Which operators carry a lower bound: 4 electrons in 4 orbitals of nitrous oxide with its N1–N2–O angle at 105°

Nitrous oxide (N₂O, SMILES [N-]=[N+]=O, with its heavy atoms numbered from the left), with its N1–N2–O angle set to 105°. It lies in the xy plane. Bond lengths in Å: N1–N2 1.11; N2–O 1.15. We keep 4 electrons in 4 localized RHF/cc-pVDZ orbitals, and freeze the other 18. Filled in the mean field: 1 = sp(N2), 2 = πz(N1–N2). Empty: 3 = πz*(N1–N2–O), 4 = p(N1).

Let a_p and b_p remove an up and a down electron from orbital p, and E_pq = a_p†a_q + b_p†b_q. Then H = Σ h_pq E_pq + ½ Σ (pq|rs) (E_pq E_rs − δ_qr E_ps) is defined by these rounded integrals, with h_pq = h_qp and (pq|rs) = (qp|rs) = (rs|pq). Any others are set to zero. That can drop small repulsion integrals, apart from their mean field, which we add to h. With that and the rounding, this H is only a model of the active space. Energies are in millihartree.
h11 = −2348, h22 = −2141, h33 = −1728, h44 = −1826, h14 = −31, h23 = 111
(11|11) = 744, (11|22) = 450, (11|33) = 555, (11|44) = 430, (22|22) = 617, (22|33) = 504, (22|44) = 573, (33|33) = 576, (33|44) = 465, (44|44) = 670
(12|12) = 18, (13|13) = 53, (14|14) = 67, (23|23) = 121, (24|24) = 24, (34|34) = 14
(11|14) = 110, (11|23) = −103, (22|14) = −42, (22|23) = 70, (33|14) = 32, (33|23) = −60, (44|14) = −75, (44|23) = 93
(12|13) = −25, (12|24) = −6, (12|34) = −11, (13|24) = −9, (13|34) = 9, (14|23) = −64, (24|34) = 13

E₀ is the lowest energy of this finite-basis H for 4 electrons with total spin 0. ⟨H⟩ is linear in the moments γ_pq = ⟨E_pq⟩ and Γ(pq|rs) = ⟨E_pq E_rs⟩ − δ_qr γ_ps, the spin-free one- and two-electron reduced density matrices (RDMs). As H is real, we can take the state to be real, with γ_pq = γ_qp and Γ(pq|rs) = Γ(rs|pq) = Γ(qp|sr). Minimizing ⟨H⟩ over all values of the moments that meet a chosen set of necessary conditions is a semidefinite program, and gives a lower bound (the variational 2-RDM method, or bootstrap).

Our operators are the excitations E_pq, the triplet excitations M_pq = √6 b_p†a_q, the singlet pairs S_pq = b_q a_p + b_p a_q, the triplet pairs T_pq = √6 a_q a_p, the hole pairs S† and T†, and c_p = √2 a_p and c†. The square roots only clear fractions. Averaging a state over all directions of its spin leaves γ and Γ unchanged, so we always do so, for trial states too. Then γ and Γ determine the averages of our operators' products, through ⟨a_p†a_q⟩ = γ_pq/2, ⟨a_p†b_r†b_s a_q⟩ = [2Γ(pq|rs) + Γ(ps|rq)]/6 and ⟨a_p†a_r†a_s a_q⟩ = [Γ(pq|rs) − Γ(ps|rq)]/6, and the same with a and b exchanged.

The N-representability conditions that we impose are:
- Sum rules, two for the number of electrons and one for the total spin: Σ γ_pp = 4, Σ_r Γ(pq|rr) = 3γ_pq and Σ_r Γ(pr|rq) = 0.
- The square O†O has ⟨O†O⟩ ≥ 0 for every real combination O of the operators in a chosen basis, so that their moment matrix ⟨A†B⟩ is positive semidefinite. It has a block for each type of operator, and the constant 1 counts as type E. Complete blocks give the P (S, T), Q (S†, T†) and G (E, M) conditions.

For a cubic operator O, the three-body terms cancel in the anticommutator {O†, O} = O†O + OO†, which we take as its square. So ⟨{O†, O}⟩ ≥ 0 is one more condition on the same moments (Erdahl). Cubic operators in the basis get blocks of their own, with entries ⟨{A†, B}⟩. The blocks Ec and Ma hold the products E_pq c_r (spin 1/2) and M_pq a_r (spin 3/2), and if complete they give the T2 condition. Sc and Ta hold S_pq c_r (spin 1/2) and T_pq a_r (spin 3/2), and give T1. Not all are independent, as S_pq c_r + S_qr c_p + S_rp c_q = 0.

This H is small enough to diagonalize, so we do that first. To make a trial state, we take the main kets of the exact lowest state, and optimize and round their amplitudes. This trial state, which we don't normalize, gives an upper bound. In its kets, pq creates the singlet pair a_p†b_q† + a_q†b_p†, and pp creates a_p†b_p†.
ψ = 500|11 22⟩ − 51|11 33⟩ + 44|14 23⟩ − 41|14 22⟩ − 31|22 44⟩ − 25|11 23⟩ − 22|22 33⟩ − 20|11 44⟩ + 14|13 24⟩ + 9|23 44⟩ + 8|33 44⟩ + 5|14 33⟩
Its energy is U ≈ −5891.634, and its correlation energy, counted from its first ket, is 39. The orbitals hold 1.95, 1.95, 0.05 and 0.05 electrons. By the gap we mean U minus the lower bound, and by a gain or loss a rise or fall of the lower bound. We also use E₀ to judge our progress and decide when to stop.

With every linear and quadratic operator in the basis the gap is 2.973, and we keep those throughout. We start with all 116 cubic operators as well. The bound is then −5891.808, and the gap is 0.174. The question is which of our operators the bound needs, if we let the gap grow to a limit of about 1.8. Choices are made before rounding, and ties or very near ties are broken arbitrarily. Gains, losses and computed bounds follow from the rounded gaps, so a very small gain or loss shows as zero. Moments, matrix entries, weights and other diagnostics are each rounded from unrounded values, so they can disagree in the last digits, or show as zero when small. Numbers are computed in floating point unless they are called proved. Proved bounds are rounded outwards, and the windows between them come from the printed numbers, as do percentages. By the minimizer we mean the optimal moments, taken near their analytic centre if they aren't unique.

block | operators | gap without it | gap with no other cubic block
Ec | 64 | 0.778 | 0.177
Ma | 24 | 0.174 | 0.778
Sc | 24 | 0.174 | 0.778
Ta | 4 | 0.174 | 2.973

To make the search smaller, we first try removing each whole block, largest first, and do so unless the total loss would be too great. That removes blocks Ec, Ma and Ta, which leaves a gap of 0.778. We then try removing each operator in turn, and drop S13c2, S13c4, S22c1, S24c1, S24c3, S33c2 and S44c2, which add little. That leaves a gap of 0.780. From here we remove one operator at a time. Removing an operator is like adding an infinite ε to its diagonal entry in the moment matrix. As ε grows, the bound falls at the rate Z, the operator's diagonal entry in the certificate's Gram matrix. But Z shrinks as other operators take over, at first over the range r = −Z/(dZ/dε). So Zr is a rough guide to the loss. It is usually too low, and far too low if the others can't take over fully. One extra solve gives Z and r for every operator, from the interior-point solver's Hessian on the central path at a barrier weight of gap/200. The first time, we try every removal by solving again. After that we try the four with the least Zr, five at random, and those that lost least when last tried. We take the one that loses least, and the tables show it with a random sample of the others that we tried.

With 17 operators left, the gap is 0.780. We try 17 removals, and show 7.
operator | Z | r | Zr | loss
S12c4 | 19 | 0.00042 | 0.008 | 0.005
S14c2 | 15 | 0.0010 | 0.015 | 0.020
S14c3 | 27 | 0.0010 | 0.027 | 0.025
S22c3 | 16 | 0.0018 | 0.029 | 0.052
S33c1 | 33 | 0.010 | 0.33 | 0.350
S44c1 | 18 | 0.0017 | 0.031 | 0.074
S44c3 | 0.093 | 1.5 | 0.14 | 0.284
We remove S12c4, which takes three electrons from sp(N2), πz(N1–N2) and p(N1).

With 16 operators left, the gap is 0.785. We try 12 removals, and show 8.
operator | Z | r | Zr | loss
S11c2 | 0.092 | 0.21 | 0.019 | 0.050
S11c4 | 9.2 | 0.0011 | 0.010 | 0.055
S12c3 | 53 | 0.00067 | 0.036 | 0.028
S14c2 | 8.0 | 0.0020 | 0.016 | 0.030
S14c3 | 31 | 0.0014 | 0.043 | 0.027
S23c1 | 36 | 0.0016 | 0.058 | 0.063
S34c1 | 37 | 0.00076 | 0.028 | 0.023
S44c3 | 0.10 | 1.4 | 0.14 | 0.293
We remove S34c1, which takes three electrons from sp(N2), πz*(N1–N2–O) and p(N1). That makes S23c1 matter more: its loss rises from 0.063 to 0.273.
The new minimizer has γ44 = 0.051 (0.048 in ψ) and γ33 = 0.056 (0.052 in ψ). For A = S34c1, B = S14c3, C = S11c3 and D = S44c3,
⟨{A†, A}⟩ = 4 − 2γ11 − 2γ33 − 2γ44 + Γ(11|33) + Γ(11|44) + 2Γ(33|44) + 2Γ(34|43) = 0.06780
⟨{A†, B}⟩ = −2 + γ11 + γ33 + γ44 − Γ(11|44) + Γ(13|31) − Γ(14|41) − Γ(33|44) − Γ(34|43) = −0.09814, ⟨{B†, B}⟩ = 4 − 2γ11 − 2γ33 − 2γ44 + Γ(11|33) + 2Γ(11|44) + 2Γ(14|41) + Γ(33|44) = 0.14648
⟨{A†, C}⟩ = 2γ14 − 2Γ(11|14) − 2Γ(13|34) − 2Γ(14|33) = 0.0549, ⟨{B†, C}⟩ = −4γ14 + 4Γ(11|14) + 2Γ(14|33) = −0.0903, ⟨{C†, C}⟩ = 8 − 8γ11 − 4γ33 + 4Γ(11|11) + 4Γ(11|33) = 0.13
⟨{A†, D}⟩ = 2γ14 + 2Γ(13|34) − 2Γ(14|44) = −0.3425, ⟨{B†, D}⟩ = −4γ14 + 2Γ(14|33) + 4Γ(14|44) = 0.665, ⟨{C†, D}⟩ = 4Γ(14|14) = −0.51, ⟨{D†, D}⟩ = 8 − 4γ33 − 8γ44 + 4Γ(33|44) + 4Γ(44|44) = 7.53
So O = A + 0.8B + 0.04C − 0.02D has ⟨{O†, O}⟩ = −0.00041, against 0.000061 in ψ.

With 15 operators left, the gap is 0.808. We try 10 removals, and show 7.
operator | Z | r | Zr | loss
S11c2 | 0.17 | 0.51 | 0.087 | 0.103
S14c2 | 17 | 0.0059 | 0.10 | 0.098
S14c3 | 2.9 | 0.033 | 0.10 | 0.200
S22c3 | 22 | 0.0017 | 0.037 | 0.070
S22c4 | 2.6 | 0.016 | 0.042 | 0.045
S23c1 | 56 | 0.0067 | 0.38 | 0.273
S44c1 | 15 | 0.0016 | 0.024 | 0.069
We remove S22c4, which takes three electrons from πz(N1–N2) and p(N1). That makes S23c4 matter more: its loss rises from 0.080 to 0.142.
The new minimizer has γ44 = 0.0507 (0.0477 in ψ). For A = S44c1, B = S23c4, C = S22c4 and D = S33c1,
⟨{A†, A}⟩ = 8 − 4γ11 − 8γ44 + 4Γ(11|44) + 4Γ(44|44) = 0.02668
⟨{A†, B}⟩ = −2Γ(12|43) − 2Γ(13|42) = −0.04961, ⟨{B†, B}⟩ = 4 − 2γ22 − 2γ33 − 2γ44 + 2Γ(22|33) + Γ(22|44) + 2Γ(23|32) + Γ(33|44) = 0.1126
⟨{A†, C}⟩ = −4Γ(12|42) = 0.0267, ⟨{B†, C}⟩ = −4γ23 + 4Γ(22|23) + 2Γ(23|44) = −0.1054, ⟨{C†, C}⟩ = 8 − 8γ22 − 4γ44 + 4Γ(22|22) + 4Γ(22|44) = 0.166
⟨{A†, D}⟩ = 4Γ(34|34) = 0.0531, ⟨{B†, D}⟩ = 2Γ(14|32) = −0.0671, ⟨{C†, D}⟩ = 0, ⟨{D†, D}⟩ = 8 − 4γ11 − 8γ33 + 4Γ(11|33) + 4Γ(33|33) = 0.166
So O = A + 0.6B + 0.2C − 0.1D has ⟨{O†, O}⟩ = −0.0012, against 0.00025 in ψ.

With 14 operators left, the gap is 0.853. We try 9 removals, and show 5.
operator | Z | r | Zr | loss
S11c2 | 0.13 | 0.52 | 0.068 | 0.106
S11c4 | 6.5 | 0.0032 | 0.021 | 0.047
S22c3 | 29 | 0.0040 | 0.12 | 0.180
S33c4 | 0.25 | 1.1 | 0.28 | 0.448
S34c2 | 40 | 0.0039 | 0.16 | 0.118
We remove S11c4, which takes three electrons from sp(N2) and p(N1). That makes S34c2 matter more: its loss rises from 0.118 to 0.304.
The new minimizer has γ44 = 0.051 (0.048 in ψ) and γ33 = 0.056 (0.052 in ψ). For A = S11c4, B = S23c1, C = S33c1 and D = S44c1,
⟨{A†, A}⟩ = 8 − 8γ11 − 4γ44 + 4Γ(11|11) + 4Γ(11|44) = 0.0280
⟨{A†, B}⟩ = −2Γ(12|43) − 2Γ(13|42) = −0.0511, ⟨{B†, B}⟩ = 4 − 2γ11 − 2γ22 − 2γ33 + Γ(11|22) + Γ(11|33) + 2Γ(22|33) + 2Γ(23|32) = 0.1137
⟨{A†, C}⟩ = −4Γ(13|43) = −0.0282, ⟨{B†, C}⟩ = −4γ23 + 2Γ(11|23) + 4Γ(23|33) = 0.1062, ⟨{C†, C}⟩ = 8 − 4γ11 − 8γ33 + 4Γ(11|33) + 4Γ(33|33) = 0.1676
⟨{A†, D}⟩ = 4γ14 − 4Γ(11|14) − 4Γ(14|44) = −0.0008, ⟨{B†, D}⟩ = 4Γ(24|34) = 0.0163, ⟨{C†, D}⟩ = 4Γ(34|34) = 0.0535, ⟨{D†, D}⟩ = 8 − 4γ11 − 8γ44 + 4Γ(11|44) + 4Γ(44|44) = 0.028
So O = A + 0.9B − 0.6C + 0.5D has ⟨{O†, O}⟩ = −0.0036, against 0.0086 in ψ.

With 13 operators left, the gap is 0.900. We try 7 removals.
operator | Z | r | Zr | loss
S11c2 | 0.14 | 0.56 | 0.078 | 0.141
S11c3 | 17 | 0.037 | 0.63 | 0.473
S14c2 | 14 | 0.0060 | 0.084 | 0.124
S14c3 | 2.9 | 0.046 | 0.13 | 0.319
S23c1 | 46 | 0.022 | 1.0 | 0.634
S34c2 | 54 | 0.012 | 0.65 | 0.304
S44c1 | 12 | 0.0023 | 0.028 | 0.042
We remove S44c1, which takes three electrons from sp(N2) and p(N1).
The new minimizer has γ44 = 0.0511 (0.0477 in ψ) and γ33 = 0.056 (0.052 in ψ). For A = S44c1, B = S33c1, C = S23c1 and D = S33c4,
⟨{A†, A}⟩ = 8 − 4γ11 − 8γ44 + 4Γ(11|44) + 4Γ(44|44) = 0.0275
⟨{A†, B}⟩ = 4Γ(34|34) = 0.0533, ⟨{B†, B}⟩ = 8 − 4γ11 − 8γ33 + 4Γ(11|33) + 4Γ(33|33) = 0.1686
⟨{A†, C}⟩ = 4Γ(24|34) = 0.0096, ⟨{B†, C}⟩ = −4γ23 + 2Γ(11|23) + 4Γ(23|33) = 0.1063, ⟨{C†, C}⟩ = 4 − 2γ11 − 2γ22 − 2γ33 + Γ(11|22) + Γ(11|33) + 2Γ(22|33) + 2Γ(23|32) = 0.113
⟨{A†, D}⟩ = −4Γ(13|43) = −0.029, ⟨{B†, D}⟩ = −4γ14 + 4Γ(14|33) = 0.57, ⟨{C†, D}⟩ = 2Γ(14|23) = 0.59, ⟨{D†, D}⟩ = 8 − 8γ33 − 4γ44 + 4Γ(33|33) + 4Γ(33|44) = 7.56
So O = A − 0.6B + 0.4C + 0.02D has ⟨{O†, O}⟩ = −0.0034, against 0.0055 in ψ.

With 12 operators left, the gap is 0.942. We try 10 removals, and show 8.
operator | Z | r | Zr | loss
S11c2 | 0.15 | 0.66 | 0.10 | 0.148
S11c3 | 16 | 0.037 | 0.59 | 0.456
S12c3 | 58 | 0.011 | 0.64 | 0.555
S14c2 | 17 | 0.010 | 0.17 | 0.130
S23c4 | 37 | 0.012 | 0.44 | 0.412
S33c1 | 28 | 0.046 | 1.3 | 0.901
S34c2 | 59 | 0.021 | 1.2 | 0.412
S44c3 | 0.082 | 2.2 | 0.18 | 0.389
We remove S14c2, which takes three electrons from sp(N2), πz(N1–N2) and p(N1). That makes S23c4 matter more: its loss rises from 0.412 to 0.602.
The new minimizer has Γ(14|32) = −0.035 (−0.030 in ψ; coefficient −128 in ⟨H⟩). For A = S14c2, B = S11c3, C = S11c2 and D = S44c3,
⟨{A†, A}⟩ = 4 − 2γ11 − 2γ22 − 2γ44 + Γ(11|22) + 2Γ(11|44) + 2Γ(14|41) + Γ(22|44) = 0.1466
⟨{A†, B}⟩ = 2Γ(14|32) = −0.0708, ⟨{B†, B}⟩ = 8 − 8γ11 − 4γ33 + 4Γ(11|11) + 4Γ(11|33) = 0.1341
⟨{A†, C}⟩ = −4γ14 + 4Γ(11|14) + 2Γ(14|22) = −0.6583, ⟨{B†, C}⟩ = −4γ23 + 4Γ(11|23) = −0.336, ⟨{C†, C}⟩ = 8 − 8γ11 − 4γ22 + 4Γ(11|11) + 4Γ(11|22) = 7.53
⟨{A†, D}⟩ = 2Γ(14|23) = 0.602, ⟨{B†, D}⟩ = 4Γ(14|14) = −0.465, ⟨{C†, D}⟩ = 0, ⟨{D†, D}⟩ = 8 − 4γ33 − 8γ44 + 4Γ(33|44) + 4Γ(44|44) = 7.53
So O = A + 0.7B + 0.12C − 0.04D has ⟨{O†, O}⟩ = −0.0029, against 0.0050 in ψ.

With 11 operators left, the gap is 1.072. We try 7 removals, and show 6.
operator | Z | r | Zr | loss
S11c2 | 0.0046 | 3.3 | 0.015 | 0.029
S12c3 | 56 | 0.0070 | 0.39 | 0.478
S14c3 | 1.5 | 0.11 | 0.17 | 0.256
S22c3 | 41 | 0.042 | 1.7 | 0.915
S33c4 | 0.38 | 2.2 | 0.84 | 0.581
S44c3 | 0.033 | 7.6 | 0.25 | 0.287
We remove S11c2, which takes three electrons from sp(N2) and πz(N1–N2).
The new minimizer has Γ(22|22) = 1.912 (1.920 in ψ) and γ33 = 0.057 (0.052 in ψ). For A = S22c3, B = S11c3, C = S11c2 and D = S44c3,
⟨{A†, A}⟩ = 8 − 8γ22 − 4γ33 + 4Γ(22|22) + 4Γ(22|33) = 0.02572
⟨{A†, B}⟩ = 4Γ(12|12) = 0.05416, ⟨{B†, B}⟩ = 8 − 8γ11 − 4γ33 + 4Γ(11|11) + 4Γ(11|33) = 0.1340
⟨{A†, C}⟩ = −4Γ(12|13) = 0.025, ⟨{B†, C}⟩ = −4γ23 + 4Γ(11|23) = −0.342, ⟨{C†, C}⟩ = 8 − 8γ11 − 4γ22 + 4Γ(11|11) + 4Γ(11|22) = 7.53
⟨{A†, D}⟩ = 4Γ(24|24) = −0.292, ⟨{B†, D}⟩ = 4Γ(14|14) = −0.470, ⟨{C†, D}⟩ = 0, ⟨{D†, D}⟩ = 8 − 4γ33 − 8γ44 + 4Γ(33|44) + 4Γ(44|44) = 7.53
So O = A − 0.4B − 0.02C + 0.01D has ⟨{O†, O}⟩ = −0.0010, against 0.00062 in ψ.

With 10 operators left, the gap is 1.101. We try 7 removals, and show 6.
operator | Z | r | Zr | loss
S11c3 | 7.8 | 0.075 | 0.59 | 0.736
S14c3 | 1.7 | 0.11 | 0.19 | 0.316
S22c3 | 39 | 0.033 | 1.3 | 0.886
S23c4 | 49 | 0.020 | 1.0 | 0.575
S34c2 | 53 | 0.016 | 0.85 | 0.337
S44c3 | 0.034 | 7.6 | 0.26 | 0.312
We remove S44c3, which takes three electrons from πz*(N1–N2–O) and p(N1).
The new minimizer has Γ(22|22) = 1.910 (1.920 in ψ) and γ33 = 0.057 (0.052 in ψ). For A = S22c3, B = S11c3, C = S14c3 and D = S44c3,
⟨{A†, A}⟩ = 8 − 8γ22 − 4γ33 + 4Γ(22|22) + 4Γ(22|33) = 0.026
⟨{A†, B}⟩ = 4Γ(12|12) = 0.056, ⟨{B†, B}⟩ = 8 − 8γ11 − 4γ33 + 4Γ(11|11) + 4Γ(11|33) = 0.132
⟨{A†, C}⟩ = 4Γ(12|42) = −0.028, ⟨{B†, C}⟩ = −4γ14 + 4Γ(11|14) + 2Γ(14|33) = −0.095, ⟨{C†, C}⟩ = 4 − 2γ11 − 2γ33 − 2γ44 + Γ(11|33) + 2Γ(11|44) + 2Γ(14|41) + Γ(33|44) = 0.15
⟨{A†, D}⟩ = 4Γ(24|24) = −0.40, ⟨{B†, D}⟩ = 4Γ(14|14) = −0.44, ⟨{C†, D}⟩ = −4γ14 + 2Γ(14|33) + 4Γ(14|44) = 0.66, ⟨{D†, D}⟩ = 8 − 4γ33 − 8γ44 + 4Γ(33|44) + 4Γ(44|44) = 7.53
So O = A − 0.4B − 0.3C + 0.05D has ⟨{O†, O}⟩ = −0.014, against 0.0022 in ψ.

With 9 operators left, the gap is 1.413. We try 6 removals.
operator | Z | r | Zr | loss
S11c3 | 7.7 | 0.059 | 0.45 | 0.574
S12c3 | 73 | 0.0088 | 0.64 | 0.507
S14c3 | 0.86 | 0.077 | 0.066 | 0.103
S23c4 | 42 | 0.015 | 0.63 | 0.505
S33c4 | 0.35 | 1.4 | 0.49 | 0.537
S34c2 | 50 | 0.017 | 0.85 | 0.342
We remove S14c3, which takes three electrons from sp(N2), πz*(N1–N2–O) and p(N1).

Every removal that we try now would take the gap past our limit, so we stop. A check of all the removals shows that the cheapest, of S34c2, would raise it to 1.875. We end with these 8 cubic operators, for which the bound is −5893.150 and the gap is 1.516:
Block Sc: S11c3, S12c3, S22c3, S23c1, S23c4, S33c1, S33c4, S34c2

Losses don't add. Two operators that can stand in for each other lose more together than the sum, and two that need each other lose less. We try all 28 pairs that share an orbital or a block. These are the three that lose most relative to the sum, the two that lose least, and two more at random:
A | B | without A | without B | without both
S11c3 | S22c3 | 0.471 | 0.471 | 0.471
S11c3 | S23c1 | 0.471 | 0.619 | 0.897
S22c3 | S23c4 | 0.471 | 0.472 | 0.618
S23c1 | S33c4 | 0.619 | 0.496 | 1.053
S23c1 | S34c2 | 0.619 | 0.359 | 0.925
S23c4 | S33c4 | 0.472 | 0.496 | 0.763
S23c4 | S34c2 | 0.472 | 0.359 | 0.808

For comparison, a greedy search upwards from no cubic operators picks these, with the gap after each: M13a4 and M32a3 → 2.560; M21a2, M21a3, M22a4, M23a4 and M42a3 → 1.722; M11a4 → 1.359.

The dual solution is a certificate: it writes ⟨H⟩ as the bound plus nonnegative terms, such as weighted squares. A term's slack is its value in ψ, so the slacks add up to the gap and show where the bound, or ψ, falls short. In a tight certificate, an operator's square can therefore have a large weight only if the operator nearly annihilates ψ. A certificate's split into squares isn't unique, so squares that we quote in different places can come from different splits.

The sum-of-squares certificate for the conditions that we chose, rounded to rational numbers and verified in exact arithmetic, proves E₀ ≥ −5893.150. These are some of its main squares:
weight | operator | slack
179 | E23 − 0.8 E14 − 0.54 E11 + 1.25 + … | 0.69
125 | S11† + 0.31 S14† + 0.18 S22† − 0.14 S23† + … | 0.05
80 | S12c3 + 0.78 S23c1 − 0.38 S23c4 − 0.35 S34c2 + … | 0.03
43 | S34c2 + 0.4 S23c4 − 0.35 S33c1 + 0.11 S23c1 + … | 0.02
29 | S23c4 + 0.93 S33c1 − 0.25 S23c1 − 0.11 S33c4 | 0.06
25 | S22c3 − 0.43 S11c3 | 0.13
Since S33c1 takes an electron from the nearly empty πz*(N1–N2–O), and its adjoint puts an electron into the nearly full sp(N2), both nearly annihilate ψ, and its square averages to only 0.16 there.
Since S22c3 takes an electron from the nearly empty πz*(N1–N2–O), and its adjoint puts an electron into the nearly full πz(N1–N2), both nearly annihilate ψ, and its square averages to only 0.027 there.

With the trial state, we have proved −5893.150 ≤ E₀ ≤ −5891.633, a window of 1.517, or 3.9% of ψ's correlation energy. Our earlier diagonalization gave E₀ ≈ −5891.645, so the lower bound is off by 1.505 and the upper by 0.012.